Consistent marginals for the spin-½ Heisenberg distorted diamond chain with a field along z

Each cell n ∈ ℤ has spins aₙ, bₙ and cₙ of length ½ (ħ = 1), and

H = Σₙ [aₙ·bₙ + cₙ·aₙ₊₁ + 2 bₙ·cₙ + 0.25 (aₙ·cₙ + bₙ·aₙ₊₁) − 1.5 (aᶻₙ + bᶻₙ + cᶻₙ)].

Bound the ground-state energy per cell, e, by requiring a cluster's density matrix to look translation invariant.

Gaps and percentages come from the printed, rounded numbers, unless stated otherwise.

On the consecutive sites a₁, b₁, c₁, a₂, b₂, c₂ (written a₁…c₂), sharing each term equally among its copies gives

K = (1/2) (a₁·b₁ + a₂·b₂) + c₁·a₂ + b₁·c₁ + b₂·c₂ + (1/8) (a₁·c₁ + a₂·c₂) + (1/4) b₁·a₂ − (3/4) (aᶻ₁ + aᶻ₂ + bᶻ₁ + bᶻ₂ + cᶻ₁ + cᶻ₂),

whose translates add up to H. The lowest sectors of K begin at −1.976 for total Sᶻ = 0 (20 states), −2.40734 for 1 (15) and −2.039 for 2 (6). So e ≥ −2.4074 (bounds are verified and rounded outwards). Averaged over translations, the true state has the same reduced density matrix (marginal) on a₁b₁c₁ and a₂b₂c₂, and minimizing ⟨K⟩ under that condition raises the bound to −2.3234. To see what matters, each row below requires one more operator to have the same mean on all its copies in the cluster. Each was picked for its gain and simplicity, from up to 13 tried at that step.

operator | copies' means in the previous optimal density matrix | e ≥ | part of the full gain so far | lost if only this row is dropped (from unrounded values)
aᶻₙbᶻₙ | 0.11, −0.06 | −2.3523 | 66% | 0.9%
aᶻₙ | 0.484, 0.423 | −2.3384 | 82% | 24%
bₙ·cₙ | −0.678, −0.734 | −2.3290 | 93% | 15%
cᶻₙ | 0.016, 0.042 | −2.3241 | 99% | 6%

The multipliers of these conditions add terms that cancel between translates. Rounded, they give the certificate

K′ = 0.5 a₁·b₁ + 0.5 a₂·b₂ + c₁·a₂ + 1.6 b₁·c₁ + 0.4 b₂·c₂ + 0.125 a₁·c₁ + 0.125 a₂·c₂ + 0.25 b₁·a₂ − 1.5 aᶻ₂ − 0.75 bᶻ₁ − 0.75 bᶻ₂ − 1.2 cᶻ₁ − 0.3 cᶻ₂ − 0.4 aᶻ₁bᶻ₁ + 0.4 aᶻ₂bᶻ₂.

The lowest sectors of K′ begin at −2.320 for total Sᶻ = 0, −2.32495 for 1 and −2.189 for 2. So e ≥ −2.3250. The last row's −2.3241 uses the multipliers before rounding, and the full −2.3234 uses all the conditions, in separate certificates.

Matrix-product states of bond dimension χ give e ≤ −2.3172 (χ = 2), −2.319754 (χ = 4) and −2.319755 (χ = 8 to 32). The best product state found has −1.548662, so the correlation energy is about 0.771093. The table's three lower bounds impose no condition, equal means for the terms of H, and equal marginals. The gap from the third to −2.319755 is given relative to the correlation energy.

best cluster tried of each length | states | no condition | terms of H | marginals | gap | time
a₁…a₂ | 16 | −2.354 | −2.354 | −2.354 | 4.4% | 0.02 s
a₁…b₂ | 32 | −2.575 | −2.3236 | −2.3236 | 0.50% | 0.03 s
a₁…c₂ | 64 | −2.4074 | −2.3235 | −2.3234 | 0.47% | 0.04 s
a₁…a₃ | 128 | −2.341 | −2.32045 | −2.32026 | 0.065% | 0.07 s
a₁…b₃ | 256 | −2.482 | −2.32007 | −2.31996 | 0.027% | 0.2 s
a₁…c₃ | 512 | −2.362 | −2.32006 | −2.31996 | 0.027% | 0.5 s
a₁…a₄ | 1024 | −2.335 | −2.31988 | −2.319785 | 0.0039% | 6 s

Hence −2.319785 ≤ e ≤ −2.319755. The lower bound comes from the marginals on a₁…a₄, by a separate certificate that is not printed. On a₁…a₄, operators outside H close 76% of the gap left at −2.31988.

uncertified mean (a selection) | optimum on 6 spins | on 10 | trial state
aₙ·bₙ | −0.103 | −0.093 | −0.093
cₙ·aₙ₊₁ | −0.103 | −0.093 | −0.093
bₙ·cₙ | −0.708 | −0.715 | −0.715
aₙ·cₙ | 0.099 | 0.092 | 0.091
bₙ·aₙ₊₁ | 0.099 | 0.092 | 0.091
aᶻₙ | 0.460 | 0.466 | 0.466
bᶻₙ | 0.020 | 0.017 | 0.017
cᶻₙ | 0.020 | 0.017 | 0.017

The optimum has entropy under 0.01 bits on a₁…c₂ but 0.29 on a₁b₁c₁, a drop that no translation-invariant state can have. On a₁…a₄ the drop is 0.047 bits.

With coefficient g on O = aᶻₙ + bᶻₙ + cᶻₙ, equal marginals within a₁…c₃ and freshly optimized trial states with χ ≤ 16 give:

g | e ≥ | e ≤ | product state | gap | ⟨O⟩ at the optimum | in the trial state
−0.375 | −1.814 | −1.793 | −0.922 | 2.4% | 0.167 | 0.203
−0.75 | −1.94496 | −1.94475 | −1.05556 | 0.024% | 0.500 | 0.500
−1.5 | −2.31996 | −2.319755 | −1.548662 | 0.027% | 0.500 | 0.500
−2.25 | −2.69496 | −2.69475 | −2.32661 | 0.057% | 0.500 | 0.500
−3 | −3.375001 | −3.374999 | −3.375000 | too little correlation energy | 1.500 | 1.500